Valence bonds for a Heisenberg magnet on a graph of six sites and eight bonds

Site i has spin sᵢ and spin vector Sᵢ (ħ = 1). Enclose the lowest level E₀ of total spin 0, for
  (a) H = S₁·S₂ + S₁·S₃ + S₁·S₄ + S₂·S₅ + S₃·S₄ + S₃·S₅ + S₄·S₅ + S₅·S₆, with all spins 1/2
  (b) H = 5S₁·S₂ + 4S₁·S₃ + 4S₁·S₄ + 5S₂·S₅ + S₃·S₄ + 5S₃·S₅ + 5S₄·S₅ + 4S₅·S₆, with all spins 1/2
  (c) H = −S₁·S₂ − S₁·S₃ − S₁·S₄ − S₂·S₅ + S₃·S₄ + S₃·S₅ + S₄·S₅ − S₅·S₆, with all spins 1/2
  (d) H = 2S₁·S₂ + 2S₁·S₃ + 2S₁·S₄ + 2S₂·S₅ + 2S₃·S₄ + S₃·S₅ + S₄·S₅ + S₅·S₆, with all spins 1/2

Bounds, including those on percentages, are rounded outwards (lower ones down, upper ones up). Percentages come from the rounded numbers as printed.

(a) Let (i j) be the singlet ↑ᵢ↓ⱼ − ↓ᵢ↑ⱼ. A basis is a = (1 2)(3 4)(5 6), b = (1 6)(2 3)(4 5), c = (1 2)(3 6)(4 5), d = (1 4)(2 3)(5 6), e = (1 6)(2 5)(3 4). The operator Tᵢⱼ = ½ − 2Sᵢ·Sⱼ is 1 minus the swap, and crossed bonds reduce by (1 3)(2 4) = (1 2)(3 4) + (1 4)(2 3). It turns a, b, c, d, e into
  T₁₂: 2a, −c, 2c, −a, −a
  T₁₃: a + d, b + c, b + c, a + d, −a − b − c − d
  T₁₄: −d, −d, a + b + c + d + e, 2d, a + b + c + d + e
  T₂₅: −e, −e, a + b + c + d + e, a + b + c + d + e, 2e
  T₃₄: 2a, −e, −a, −a, 2e
  T₃₅: a + c, b + e, a + c, −a − b − c − e, b + e
  T₄₅: −c, 2b, 2c, −b, −b
  T₅₆: 2a, −d, −a, 2d, −a
Here H = 2 + K/2 with K = −T₁₂ − T₁₃ − T₁₄ − T₂₅ − T₃₄ − T₃₅ − T₄₅ − T₅₆, and
  Ka = −8a + e
  Kb = −4b + 2d + e
  Kc = −a − 3b − 8c − 2d − 2e
  Kd = a + b − 6d
  Ke = 2a − 6e

The characteristic polynomial is x⁵ + 32x⁴ + 400x³ + 2432x² + 7156x + 8096 = (x + 8)(x² + 10x + 22)(x² + 14x + 46). The factor x² + 14x + 46 first vanishes at −7 − √3 ≈ −8.73 and x² + 10x + 22 first vanishes at −5 − √3 ≈ −6.73. The lowest root is −7 − √3 ≈ −8.7321. Hence E₀ = −3/2 − √3/2 ≈ −2.3660. The best single pairing, (1 2)(3 4)(5 6), has −9/4, so resonance supplies about 4.9% of E₀.

(b) Here H = 33/4 + K/2 with K = −5T₁₂ − 4T₁₃ − 4T₁₄ − 5T₂₅ − T₃₄ − 5T₃₅ − 5T₄₅ − 4T₅₆, and
  Ka = −29a + 5e
  Kb = −19b + c + 8d + e
  Kc = −9a − 13b − 38c − 9d − 9e
  Kd = 2a + 5b − 25d
  Ke = 9a − 21e

The characteristic polynomial is x⁵ + 132x⁴ + 6784x³ + 169148x² + 2040680x + 9531600 = (x² + 50x + 564)(x³ + 82x² + 2120x + 16900). At x = −37.39 − u, x³ + 82x² + 2120x + 16900 is −(u³ + 30.17u² + 182.0763u + 1.48…), which has no zero for u ≥ 0, and at x = −37.38 it has the other sign, about 0.34. The factor x² + 50x + 564 first vanishes at −25 − √61 ≈ −32.81. So the lowest root lies between −37.39 and −37.38. Hence −10.445 ≤ E₀ ≤ −10.44. The best single pairing, (1 2)(3 6)(4 5), has −15/2, so resonance supplies between 28% and 29% of E₀.

(c) Here H = −1/2 + K/2 with K = T₁₂ + T₁₃ + T₁₄ + T₂₅ − T₃₄ − T₃₅ − T₄₅ + T₅₆, and
  Ka = 2a − e
  Kb = −2b − 2d − e
  Kc = a + 3b + 2c + 2d + 2e
  Kd = 3a + 3b + 2c + 6d + 2e
  Ke = −2a

The characteristic polynomial is x⁵ − 8x⁴ + 8x³ + 32x² − 28x − 32 = (x² − 2x − 2)(x³ − 6x² − 2x + 16). At x = −1.59 − u, x³ − 6x² − 2x + 16 is −(u³ + 10.77u² + 24.6643u + 0.00827…), and at x = −1.58 it is about 0.24. The factor x² − 2x − 2 first vanishes at 1 − √3 ≈ −0.73. So the lowest root lies between −1.59 and −1.58. Hence −1.295 ≤ E₀ ≤ −1.29. The best single pairing, (1 5)(2 6)(3 4), has −3/4, so resonance supplies between 41% and 43% of E₀.

(d) Here H = 13/4 + K/2 with K = −2T₁₂ − 2T₁₃ − 2T₁₄ − 2T₂₅ − 2T₃₄ − T₃₅ − T₄₅ − T₅₆, and
  Ka = −13a + 2e
  Kb = −5b + 3d + 3e
  Kc = −2a − 6b − 13c − 4d − 4e
  Kd = a − c − 10d − e
  Ke = 3a − 11e

The characteristic polynomial is x⁵ + 52x⁴ + 1050x³ + 10232x² + 47705x + 83844 = (x² + 24x + 137)(x³ + 28x² + 241x + 612). At x = −14 − u, x³ + 28x² + 241x + 612 is −(u³ + 14u² + 45u + 18). The lowest root is −12 − √7 ≈ −14.6458. Hence E₀ = −11/4 − √7/2 ≈ −4.0729. The best single pairing, (1 2)(3 4)(5 6), has −15/4, so resonance supplies about 7.9% of E₀.